Three strictly correlated electrons in a harmonic dot

In the continuous plane, three electrons have the angle-averaged density ρ of oscillator orbitals of unit length. By radial nodes and angular momentum, the occupations are 2 in (0, 0) and 1 in (0, 1). Pairs at distance d repel with w = 1/d. V is the least mean repulsion of any plan, a joint distribution of the 3 positions with density ρ.

Bounds on V are rounded outwards (lower ones down, upper ones up), and percentages come from the printed numbers.

A first bound uses only ∫r²ρ = 2·1 + 1·2 = 4. As Σ_{i<j} d² = 3Σ|r_i|² − |Σr_i|², the mean d² of the 3 pairs is at most 1·4 = 4, and since w is falling and convex in d², V is at least 3 times w at that d²: V ≥ 1.50.

Upper bounds. The mean number N(r) within r is 1, 2 at r = 0.764, 1.23. Cut ρ into 1200 thin annuli of equal weight, deal them into 400 equally likely configurations, optimize each one's angles and rotate it at random. Placing electrons at N(r) = t, 1 + t, 2 + t for 0 < t < 1 gives V ≤ 1.78104, the zigzag t, 2 − t, 2 + t gives 1.73220, and annealing the deal gives 1.72077 (2 s).

Lower bounds. Suppose w ≥ g = u(r) + u(r′) + Σ_{l≤L} K_l(r, r′) cos lθ at all radii and mutual angles θ, where each kernel K_l is positive semidefinite. Summed over all pairs and self-pairs, its term is a sum of squared multipole moments, which average at least those of ρ (zero for l > 0). So V ≥ 2∫ρu + ½∬ρρK₀ − ½Σ∫ρK_l(r, r). A semidefinite program finds g in 18 radial splines, and interval arithmetic checks it everywhere, lowering it slightly where needed. Gaps to the best plan are relative to its repulsion:
L | unknowns | V ≥ | gap | time | g at r = r′ = 0.99
0 | 171 | 1.54056 | 10% | 5 s | 0.505
1 | 342 | 1.71990 | 0.051% | 5 s | 0.683 + 0.199 cos θ
2 | 513 | no gain | 0.051% | 6 s | 0.683 + 0.199 cos θ
3 | 684 | no gain | 0.051% | 7 s | 0.682 + 0.198 cos θ
Terms of g under 0.0005 in size are left out.

So 1.71990 ≤ V ≤ 1.72077. What follows is uncertified.

The bound's derivative approximates the Kantorovich potential v = δV/δρ; a trap −v would balance the repulsion. The last three columns are averages over the best plan, for an electron at r and for the count within r:
r | N(r) | ρ | v − v(1.9) | r² × outward force | distance to nearest neighbour | count's variance
0.32 | 0.20 | 0.60 | 0.922 | 0.05 | 1.5 | 0.16
0.57 | 0.60 | 0.53 | 0.773 | 0.21 | 1.3 | 0.24
0.72 | 0.90 | 0.48 | 0.671 | 0.36 | 1.4 | 0.32
0.85 | 1.19 | 0.42 | 0.582 | 0.50 | 1.4 | 0.23
0.99 | 1.51 | 0.36 | 0.487 | 0.66 | 1.5 | 0.31
1.1 | 1.74 | 0.30 | 0.414 | 0.78 | 1.6 | 0.58
1.3 | 2.13 | 0.22 | 0.292 | 0.99 | 1.5 | 0.53
1.5 | 2.45 | 0.14 | 0.182 | 1.16 | 1.6 | 0.37
1.9 | 2.82 | 0.048 | 0 | 1.43 | 2.1 | 0.15

How closely the rounded series for g follow w at r = r′ = 0.99 (rounded and not yet lowered, they can slightly exceed it):
θ | w | L = 1 | L = 2
15° | 3.869 | 0.875 | 0.875
30° | 1.951 | 0.855 | 0.855
45° | 1.320 | 0.824 | 0.824
60° | 1.010 | 0.783 | 0.783
75° | 0.830 | 0.735 | 0.735
90° | 0.714 | 0.683 | 0.683
105° | 0.637 | 0.631 | 0.631
120° | 0.583 | 0.584 | 0.584
150° | 0.523 | 0.511 | 0.511
180° | 0.505 | 0.484 | 0.484

Each program's dual is a relaxed pair distribution. In any plan 3 + 2⟨Σ_{i<j} cos lθ⟩ is a mean square, but these distributions need to keep it nonnegative only for l ≤ L:
l | L = 1 | L = 2 | plan
1 | 0.1 | 0.1 | 0.1
2 | 0.2 | 0.2 | 0.3
3 | 8 | 8 | 8
4 | 0.3 | 0.3 | 1.5
5 | 1.4 | 1.5 | 0.7
6 | 7 | 7 | 6

Some of the plan's configurations, as radii and angles from the outermost, with their repulsion before rounding:
1.5 at 0°, 1.4 at 134°, 0.23 at 248°: repulsion 1.64
1.7 at 0°, 1.1 at 121°, 0.40 at 259°: repulsion 1.68
1.8 at 0°, 0.87 at 114°, 0.52 at 258°: repulsion 1.69
2.5 at 0°, 0.66 at 102°, 0.62 at 260°: repulsion 1.53
1.1 at 0°, 1.0 at 117°, 0.72 at 240°: repulsion 1.86